Bounds on the spin states of a triangle of two-orbital ions with three electrons

The cluster has six orbitals and three electrons, with model parameters in eV:
- ions A, B and C: orbitals a and b at ε = 0, with b raised by 0.5; U = 2, J = 0.3
Each atom has Σ εᵢnᵢ + U Σ nᵢ↑nᵢ↓, plus Kanamori's (U − 5J/2)nᵢnⱼ − 2J Sᵢ·Sⱼ + J(c†ᵢ↑c†ᵢ↓cⱼ↓cⱼ↑ + h.c.) for each pair of its orbitals. The hopping −t Σσ (c†ᵢσ cⱼσ + h.c.) has t = 0.4 for A(a)–B(a), B(a)–C(a) and A(a)–C(a); t = 0.1 for A(b)–B(b), B(b)–C(b) and A(b)–C(b).

E(S) is this finite model's lowest energy with total spin S. Which spin is lowest, and how much of the Hilbert space does a proof need?

Bounds are rounded outwards (lower ones down, upper ones up, after a tiny safety margin that can shift even round values). Unless stated otherwise, differences and percentages come from the printed numbers.

Write n(s) for an atom with n electrons and spin s. The atomic multiplets used below are
- A, B and C: 0(0) at 0; 1(1/2) at 0 and 0.5; 2(1) at 1.6; 2(0) at 1.917, 2.2 and 3.083; 3(1/2) at 5.5

Sort the states of spin S into classes by the multiplet on each atom, merging classes that differ by a symmetry of the bond pattern. If a state's parts have lengths xₖ, then ⟨H⟩ ≥ Σ fₖxₖ² − 2Σ τₖₗxₖxₗ, where fₖ is class k's atomic energy and τₖₗ, for l < k, is the norm of the hopping between two classes. So this comparison matrix's lowest eigenvalue bounds E(S) from below. H also conserves the parity of the electron count in each of {A(a), B(a), C(a)} and {A(b), B(b), C(b)}, so each parity sector can have its own matrix, and E(S) is at least the least of their bounds. Numerically a lowest state lies in (odd, even) for S = 1/2 and 3/2. There the matrix has seven classes for S = 1/2 and three classes for S = 3/2. Hopping within a class lowers f by the amount shown.

class | A B C | f | τ to earlier rows, S = 1/2 | τ to earlier rows, S = 3/2 | x² at the bound, S = 1/2 | true weight
1 | 1(1/2) 1(1/2) 1(1/2) | 0 | – | – | 0.765 | 0.823
2 | 1(1/2) 1(1/2) 1(1/2) | 1 | – | – | 0.002 | 0.00003
3 | 2(0) 1(1/2) 0(0) | 1.917 | 0.944 to 1, 0.0534 to 2, 0.668 within | no such state | 0.222 | 0.171
4 | 2(1) 1(1/2) 0(0) | 2.1 | 0.612 to 2, 0.0327 to 3, 0.300 within | 0.648 to 2, 0.458 within | 0.0008 | <10⁻⁵
5 | 2(0) 1(1/2) 0(0) | 2.7 | 0.573 to 2, 0.0189 to 3, 0.346 to 4, 0.265 within | no such state | 0.0003 | <10⁻⁵
6 | 2(0) 1(1/2) 0(0) | 3.083 | 0.262 to 1, 0.193 to 2, 0.103 to 3, 0.118 to 4, 0.0681 to 5, 0.415 within | no such state | 0.009 | 0.006
7 | 3(1/2) 0(0) 0(0) | 5.5 | 0.151 to 3, 0.173 to 4, 0.100 to 5, 0.545 to 6 | no such state | 0.0005 | <10⁻⁵

With their entries unrounded, the matrices' lowest eigenvalues are at least −0.538 and −0.001. Next, keep all states below a cut in f. Alone they give an upper bound. Keeping their coupling to the rest, whose own block is replaced by floors from its comparison matrix, gives a lower bound. For S = 1/2 the cuts keep 8 and 52 of 70 states. The last row is a verified diagonalization, and the others took 0.1 s in all.

method | E(1/2) | E(3/2)
classes by charge alone | ≥ −0.732 | ≥ −0.293
classes by multiplet | ≥ −0.538 | ≥ −0.001
classes by multiplet and parity | ≥ −0.538 | ≥ −0.001
cut at 1 eV | [−0.538, 0.001] | [−0.001, 0.001]
cut at 3 eV | [−0.440, −0.414] | [−0.001, 0.001]
all states | [−0.4348, −0.4347] | [−0.0001, 0.0001]

For S = 1/2 the multiplet bound in the sector shown misses the last row's upper end by 0.1033 eV, or 24% of |E(1/2)|, which measures the gain from hopping. Making the true state's couplings between classes all negative accounts for 2% of the unrounded slack; that part is interference around loops of classes. The ground state is a doublet, and the quartet is 434.6 to 434.9 meV higher. Given its upper bound, the rows down to classes by charge alone already exclude the other spin shown.

With every hopping scaled, the bound by multiplet and parity and a numerical eigenvector give these brackets.

factor | E(1/2) | E(3/2) | width/|E(1/2)|
0.25 | [−0.0329, −0.0302] | [−0.00001, 0.00001] | 8.9%
0.5 | [−0.138, −0.118] | [−0.00001, 0.00001] | 17%
1.5 | [−1.241, −1.096] | [−0.288, 0.001] | 13%
2 | [−2.116, −1.918] | [−0.708, −0.214] | 10%